Lehmann's bounds on two ¹A₁ levels of He₂H₃⁵⁺ (twisted bow tie, R = 1.5 bohr)

Two electrons move in the continuum around fixed nuclei: the equilateral triangles H(1)–He(1)–He(2) and H(1)–H(2)–H(3), of side R, point in opposite directions from H(1), in perpendicular planes, where R = 1.5. In atomic units Ĥ = h₁ + h₂ + 1/r₁₂, with h = −∇²/2 − 1/r_H(1) − 2/r_He(1) − 2/r_He(2) − 1/r_H(2) − 1/r_H(3). Energies omit the nuclear repulsion, 3·1/1.5 + 2·2/1.5 + 4/1.5 + 4·2/2.806 ≈ 10.184. The point group is C2v, with H(1) at (0, 0, −0.37), He(1) at (0.75, 0, 0.93) and H(2) at (0, 0.75, −1.67) and the others placed by symmetry. In the sector ¹A₁ (totally symmetric), the levels are E₀ ≤ E₁ ≤ …, with each multiplet counted once. Enclose the lowest few together.

Energy bounds are rounded outwards (lower ones and ρ down, upper ones up), and certified gaps are rounded up. The height above E₀ and its percentage come from the printed bounds.

The states of h below −1.19 are counted by the eigenvalues above 1 of its Birman–Schwinger kernel. Expanding that in 1925 Sturmians, with a bound on the rest, shows that eigenvalue number 28 is at most 0.979, so there are only 27: 12×a₁ + 6×b₁ + 6×b₂ + 3×a₂. Gaussian orbitals |i⟩ approximate those, and 3×b₁ + 2×b₂ + 5×a₁ + a₂ more allow for correlation. Bounds on their residuals prove h ≥ Σ eᵢ|i⟩⟨i| − 1.19(1 − P), where P projects on all 38. These are the main ones used below, with their radius about the centre of charge, their mean inverse distance from each kind of centre (which shows where they sit) and their e:

orbital | √⟨r²⟩ | ⟨1/r_H(1)⟩ | ⟨1/r_He(1)⟩ | ⟨1/r_H(2)⟩ | e
1a₁ | 1.21 | 0.85 | 1.32 | 0.40 | −5.160
1b₁ | 1.42 | 0.67 | 1.44 | 0.36 | −4.175
2a₁ | 1.39 | 1.24 | 0.66 | 0.77 | −3.840
3a₁ | 1.9 | 0.84 | 0.56 | 0.82 | −2.860
4a₁ | 2.2 | 0.55 | 0.60 | 0.39 | −2.328
5a₁ | 2.3 | 0.52 | 0.67 | 0.36 | −2.190

Without repulsion a configuration has its bare energy, the sum of its e. A state with an electron outside P is only known to lie above −5.160 − 1.19 = −6.350, a ceiling on every bound from these orbitals. Bazley's projection restores part of the repulsion: by Cauchy–Schwarz, 1/r₁₂ is at least the operator that is (Q r₁₂ Q)⁻¹ on a set Q of configurations and 0 elsewhere, so that replacement lowers every level.

Alone in Q, a configuration is lifted by 1/⟨r₁₂⟩, which is less than its true ⟨1/r₁₂⟩, while the others stay at their bare energies. The lowest few are:

sector | configuration | bare | ⟨r₁₂⟩ | bare + 1/⟨r₁₂⟩ | ⟨1/r₁₂⟩
¹A₁ | (1a₁)² | −5.160 − 5.160 = −10.320 | 1.256 | −9.52 | 1.05
¹A₁ | 1a₁ 2a₁ | −5.160 − 3.840 = −9.000 | 1.754 | −8.43 | 0.763
¹A₁ | (1b₁)² | −4.175 − 4.175 = −8.350 | 1.443 | −7.66 | 1.01
¹A₁ | 1a₁ 3a₁ | −5.160 − 2.860 = −8.020 | 2.240 | −7.57 | 0.638
¹A₁ | (2a₁)² | −3.840 − 3.840 = −7.680 | 1.640 | −7.07 | 0.833
¹A₁ | 1a₁ 4a₁ | −5.160 − 2.328 = −7.488 | 2.179 | −7.03 | 0.630
¹A₁ | 1a₁ 5a₁ | −5.160 − 2.190 = −7.350 | 2.112 | −6.88 | 0.629

That projection supplies a ρ ≤ Eₙ. Take the lowest n Ritz functions ψ of K correlated Gaussians, with upper bounds λ and residuals r = (Ĥ − λ)ψ. If their matrix of (Ĥ − x)(Ĥ − ρ) has k negative eigenvalues, then at least k levels lie between x and ρ, so Eₙ₋ₖ > x. That is Lehmann's bound. Even with half its kinetic energy, h is certified to stay above −7.9. So with T the electrons' kinetic energy and any s > 0, Ĥ + c ≥ (T + s)/2 for c = 15.8 + s/2. Dividing the product by Ĥ + c gives a weighted bound, in which (ρ + c)μ takes the place of ‖r‖² when x is near λ, for a certified μ ≥ 2⟨r|(T + s)⁻¹|r⟩. For comparison, "one by one" estimates the gap from applying that to single functions from the top down, each taking as its ρ the better of the result for the level above and Bazley's bound on it.

¹A₁ has 17·18/2 (a₁⊗a₁) + 9·10/2 (b₁⊗b₁) + 8·9/2 (b₂⊗b₂) + 4·5/2 (a₂⊗a₂) = 244 configurations. With Q made from the lowest orbitals:

orbitals | size of Q | E₀ ≥ | E₁ ≥ | E₂ ≥
1 | 1 | −9.525 | −9.000 | −8.350
2 | 2 | −9.495 | −9.000 | −8.020
3 | 4 | −9.485 | −8.411 | −8.020
4 | 5 | −9.483 | −8.410 | −8.020
6 | 10 | −9.476 | −8.386 | −7.590
9 | 21 | −9.458 | −8.380 | −7.579
13 | 34 | −9.453 | −8.375 | −7.566
27 | 126 | −9.444 | −8.369 | −7.554
32 | 175 | −9.436 | −8.363 | −7.532
38 | 244 | −9.416 | −8.355 | −7.511

Take n = 2, ρ = −7.511, s = 5 and c = 18.3. In brackets is each Ritz value's gap to its weighted lower bound, with both rounded outwards:

K | λ₀ | λ₁ | seconds
4 | −9.237 (1.513) | −8.161 (2.124) | 0.4
8 | −9.308 (0.605) | −8.261 (1.207) | 0.8
16 | −9.355 (0.133) | −8.303 (0.529) | 1.8
32 | −9.364 (0.035) | −8.323 (0.115) | 4.7
64 | −9.3670 (0.0063) | −8.327 (0.023) | 17
128 | −9.36741 (0.00083) | −8.3283 (0.0036) | 59

At K = 128, the certified gaps compare with the estimates from the matrix's diagonal alone:

level | ‖r‖²/(ρ − λ) | unweighted gap | μ(ρ + c)/(ρ − λ) | weighted gap | one by one
E₀ | 0.332/1.85641 ≈ 0.18 | 0.18 | 0.000141·10.789/1.85641 ≈ 0.00082 | 0.00083 | 0.0014
E₁ | 0.413/0.8173 ≈ 0.51 | 0.51 | 0.000265·10.789/0.8173 ≈ 0.0035 | 0.0036 | 0.0035

level | leading configurations (uncertified) | best enclosure | height above E₀
E₀ | (1a₁)² 96% | [−9.36824, −9.36741] | —
E₁ | 1a₁ 2a₁ 91% | [−8.3319, −8.3283] | [1.03551, 1.03994] (±0.21%)